Effective mass along ∇x from the ground state's density, in a tetragonal lattice with space group P4/nmm

In the infinite continuum, H = −∇² + (∇²√ρ)/√ρ has ground state √ρ, where

ρ = 1 + 0.35 C₁ + 0.5 C₂
C₁ = sin x sin z + sin y sin z
C₂ = sin x sin y cos z

The coordinates are the phases of the reciprocal basis vectors, in which ∇² = ∂x² + ∂y² + 0.75∂z². For small k along ∇x the lowest band is φ|k|². Bound φ = m/m*, which is also a mean-field condensate's superfluid fraction at this density.

Bounds are rounded outwards (lower ones down, upper ones up). Percentages come from the printed numbers.

For periodic u, the state √ρ exp(iκ(x + u)) has energy κ²J, where J = ⟨ρ|∇(x + u)|²⟩ is a mean over the cell. The best u is exact to order κ², so φ = min J. Subdividing the cell proves 0.13 ≤ ρ ≤ 1.87, so φ ≥ 0.13. By Cauchy–Schwarz, any conserved current also gives a lower bound. A uniform one gives φ ≥ 1/⟨1/ρ⟩ ≥ 0.87, and straight streamlines (Leggett) the mean of each line's harmonic mean, φ ≥ 0.92. At fixed x, ρ averages to 1, so no u(x) improves on φ ≤ 1.

Any u has a residual r = ∇·ρ∇(x + u), and correcting it would lower J by exactly ⟨r (−∇·ρ∇)⁻¹ r⟩. Replacing ρ there by its extremes puts the minimum between J − R/0.13 and J − R/1.87, where R = ⟨r (−∇²)⁻¹ r⟩. These eleven waves are needed, with −∇²f = tf:

wave | t | mean square
f₁ = cos x sin z | 1.75 | 1/4
f₂ = cos x sin y cos z | 2.75 | 1/8
f₃ = cos x sin y | 2 | 1/4
f₄ = sin 2x | 4 | 1/2
f₅ = cos x sin 2z | 4 | 1/4
f₆ = cos x sin y cos 2z | 5 | 1/8
f₇ = sin 2x cos 2z | 7 | 1/4
f₈ = sin 2x cos 2y | 8 | 1/4
f₉ = sin 2x sin y sin 2z | 8 | 1/8
f₁₀ = cos x cos 2y sin 2z | 8 | 1/8
f₁₁ = sin 2x cos 2y cos 2z | 11 | 1/8

∇x·∇C₁ = f₁ and ∇x·∇C₂ = f₂. So u = 0 has r = 0.35 f₁ + 0.5 f₂ and R = 0.35²×(1/4)/1.75 + 0.5²×(1/8)/2.75 ≈ 0.028864, giving 0.777 ≤ φ ≤ 0.985, which gains nothing from below. Next vary u in f₁ and f₂.

−∇·(C₁∇f₁) = (1/2) f₃ + (1/2) f₄ − (5/4) f₆ − (7/8) f₇
−∇·(C₂∇f₁) = (7/8) f₉
−∇·(C₁∇f₂) = (5/8) f₅ + (9/8) f₉ − (9/8) f₁₀
−∇·(C₂∇f₂) = (1/4) f₄ + (7/16) f₇ − (1/2) f₈ − (11/16) f₁₁

With coefficients c₁ and c₂, J = 1 − 0.175 c₁ − 0.125 c₂ + 0.4375 c₁² + 0.34375 c₂². Near its minimum, u = 0.2 f₁ + 0.18 f₂ has J ≈ 0.9711 and
r = 0.005 f₂ − 0.035 f₃ − 0.0575 f₄ − 0.039375 f₅ + 0.0875 f₆ + 0.021875 f₇ + 0.045 f₈ − 0.158375 f₉ + 0.070875 f₁₀ + 0.061875 f₁₁.
Then R ≈ 0.00145013 (its largest parts being 28% from f₄, 27% from f₉ and 13% from f₆), so 0.959 ≤ φ ≤ 0.971. The best u has the symmetry of ∇x·∇ρ, and all such waves up to a cutoff give:

symmetrized waves in u | J ≤ | φ ≥ | φ ≤ | width/(1 − φ) | time
3 with t ≤ 2.75 | 0.9710 | 0.9607 | 0.9703 | 31% | 1 ms
7 with t ≤ 5 | 0.9703 | 0.9648 | 0.9699 | 17% | 0.7 ms
16 with t ≤ 8.75 | 0.9696 | 0.9684 | 0.9695 | 3.6% | 14 ms
38 with t ≤ 16 | 0.96936 | 0.96915 | 0.96934 | 0.62% | 1 ms
84 with t ≤ 26.75 | 0.969315 | 0.969290 | 0.969314 | 0.078% | 4 ms
186 with t ≤ 45.75 | 0.9693095 | 0.9693074 | 0.9693094 | 0.0065% | 17 ms
414 with t ≤ 77 | 0.96930896 | 0.96930886 | 0.96930896 | 0.00033% | 51 ms

So 1.03166280 ≤ m*/m ≤ 1.03166292. Second order in ρ − 1 gives 1 − 0.028864, which is provably too high, by about 6.0% of 1 − φ. Along ∇z, φ lies in [0.9625, 0.9626], so that direction is heavier.

Changing the modulation gives:

ρ | second order | certified φ
1 + 0.175 C₁ + 0.25 C₂ | 0.9928 | [0.9926, 0.9927]
1 + 0.5 C₂ | 0.9886 | [0.9883, 0.9884]
1 + 0.35 C₁ | 0.9825 | [0.9817, 0.9818]